22 strictly correlated electrons in a dome-shaped dot

In the continuous plane, 22 electrons have a density ρ ∝ (1 − r²/4)^(3/2) for r < 2. Pairs at distance d repel with w = 1/d. V is the least mean repulsion of any plan, a joint distribution of the 22 positions with density ρ.

Bounds on V and on integrals are rounded outwards (lower ones down, upper ones up), and percentages come from the printed numbers unless stated otherwise. The tangent's constant term is rounded down.

For a closed-form bound, project each position stereographically to a unit vector X in three dimensions, with r = 0.82 on the equator. Then 1/d = cc′/|X − X′| for c² = 1.64/(0.6724 + r²). By its tangent in |X − X′|² near 1.45², 1/|X − X′| is at least 0.7064 + 0.328 X·X′. The pair sums are squares of Σc and ΣcX less self-terms, and a mean square is at least the squared mean. With ∫ρc ≥ 22.71, ∫ρc² ≤ 24.78 and |∫ρcX| ≥ 0.57, this gives V ≥ ½[0.7064(22.71² − 24.78) + 0.328(0.57² − 24.78)] ≥ 169.

Upper bounds. The mean number N(r) within r is 1, 2, … at r = 0.272, 0.387, 0.477, 0.555, 0.626, 0.692, 0.754, 0.813, 0.871, 0.928, 0.984, 1.04, 1.10, 1.15, 1.21, 1.27, 1.34, 1.41, 1.48, 1.57, 1.68. Cut ρ into 2200 thin annuli of equal weight, deal them into 100 equally likely configurations, optimize each one's angles and rotate it at random. Placing electrons at N(r) = t, 1 + t, 2 + t, … for 0 < t < 1 gives V ≤ 203.496, the zigzag t, 2 − t, 2 + t, 4 − t, 4 + t, … gives 203.304, and annealing the deal gives 203.062 (15 s).

Lower bounds. Suppose w ≥ g = u(r) + u(r′) + Σ_{l≤L} K_l(r, r′) cos lθ at all radii and mutual angles θ, where each kernel K_l is positive semidefinite. Summed over all pairs and self-pairs, its term is a sum of squared multipole moments, which average at least those of ρ (zero for l > 0). So V ≥ 21∫ρu + ½∬ρρK₀ − ½Σ∫ρK_l(r, r). A semidefinite program finds g in 22 radial splines, and interval arithmetic checks it everywhere, lowering it slightly where needed. Gaps to the best plan are relative to its repulsion:
L | unknowns | V ≥ | gap | time | g at r = r′ = 0.98
0 | 253 | 131.683 | 35% | 5 s | 0.510
1 | 506 | 171.273 | 16% | 7 s | 0.720 + 0.322 cos θ
2 | 759 | 187.638 | 7.6% | 8 s | 0.846 + 0.512 cos θ + 0.176 cos 2θ
3 | 1012 | 195.447 | 3.8% | 8 s | 0.934 + 0.646 cos θ + 0.286 cos 2θ + 0.107 cos 3θ
4 | 1265 | 199.350 | 1.8% | 10 s | 0.995 + 0.740 cos θ + 0.366 cos 2θ + 0.174 cos 3θ + 0.063 cos 4θ
6 | 1771 | 202.291 | 0.38% | 16 s | 1.074 + 0.870 cos θ + 0.471 cos 2θ + 0.261 cos 3θ + 0.138 cos 4θ + 0.064 cos 5θ + 0.023 cos 6θ
8 | 2277 | 202.876 | 0.092% | 24 s | 1.110 + 0.932 cos θ + 0.527 cos 2θ + 0.308 cos 3θ + 0.177 cos 4θ + 0.096 cos 5θ + 0.047 cos 6θ + 0.020 cos 7θ + 0.006 cos 8θ
12 | 3289 | 202.914 | 0.073% | 41 s | 1.116 + 0.942 cos θ + 0.535 cos 2θ + 0.316 cos 3θ + 0.184 cos 4θ + 0.102 cos 5θ + 0.052 cos 6θ + 0.024 cos 7θ + 0.009 cos 8θ + 0.002 cos 9θ
Terms of g under 0.0005 in size are left out.

So 202.914 ≤ V ≤ 203.062. What follows is uncertified. In the best plan, multipole fluctuations account for 5% of the unrounded gap (l = 1), 5% (l = 2), 3% (l = 3), 5% (l = 4), 5% (l = 5) and 2% (l = 7). The rest is any other l, w − g on the plan's pairs, and discretization.

The bound's derivative approximates the Kantorovich potential v = δV/δρ; a trap −v would balance the repulsion. The last three columns are averages over the best plan, for an electron at r and for the count within r:
r | N(r) | ρ | v − v(1.8) | r² × outward force | distance to nearest neighbour | count's variance
0.12 | 0.20 | 4.4 | 13.8 | 0.02 | 0.50 | 0.2
0.21 | 0.60 | 4.3 | 13.6 | 0.12 | 0.49 | 0.2
0.47 | 2.91 | 4.0 | 12.4 | 1.35 | 0.50 | 0.2
0.64 | 5.21 | 3.7 | 11.2 | 3.33 | 0.52 | 0.9
0.79 | 7.60 | 3.4 | 9.87 | 5.80 | 0.52 | 0.7
0.92 | 9.86 | 3.1 | 8.60 | 8.66 | 0.55 | 1.0
1 | 11.28 | 2.8 | 7.76 | 10.79 | 0.56 | 0.8
1.2 | 14.79 | 2.2 | 5.56 | 15.87 | 0.63 | 1.4
1.3 | 16.42 | 1.9 | 4.47 | 18.07 | 0.62 | 0.7
1.5 | 19.21 | 1.3 | 2.46 | 20.89 | 0.70 | 0.4
1.7 | 21.11 | 0.64 | 0.753 | 22.31 | 0.80 | 0.4
1.8 | 21.65 | 0.36 | 0 | 22.75 | 0.83 | 0.2

How closely the rounded series for g follow w at r = r′ = 0.98:
θ | w | L = 1 | L = 2 | L = 4 | L = 12
15° | 3.909 | 1.031 | 1.493 | 2.181 | 2.819
30° | 1.971 | 0.999 | 1.377 | 1.787 | 1.942
45° | 1.333 | 0.948 | 1.208 | 1.332 | 1.330
60° | 1.020 | 0.881 | 1.014 | 0.977 | 1.020
75° | 0.838 | 0.803 | 0.826 | 0.778 | 0.837
90° | 0.722 | 0.720 | 0.670 | 0.692 | 0.722
105° | 0.643 | 0.637 | 0.561 | 0.641 | 0.643
120° | 0.589 | 0.559 | 0.502 | 0.585 | 0.588
150° | 0.528 | 0.441 | 0.491 | 0.506 | 0.528
180° | 0.510 | 0.398 | 0.510 | 0.510 | 0.510

Each program's dual is a relaxed pair distribution. In any plan 22 + 2⟨Σ_{i<j} cos lθ⟩ is a mean square, but these distributions need to keep it nonnegative only for l ≤ L:
l | L = 1 | L = 2 | L = 4 | L = 12 | plan
1 | 0.1 | 0.2 | 0.1 | 0.2 | 0.1
2 | −431 | 0.2 | 0.8 | 0.3 | 0.2
3 | 84 | −418 | 1.5 | 2.3 | 1.4
4 | 457 | 99 | 1.6 | 5 | 5
5 | −76 | 59 | −359 | 1.4 | 1.6
6 | −386 | 420 | 123 | 2.1 | 4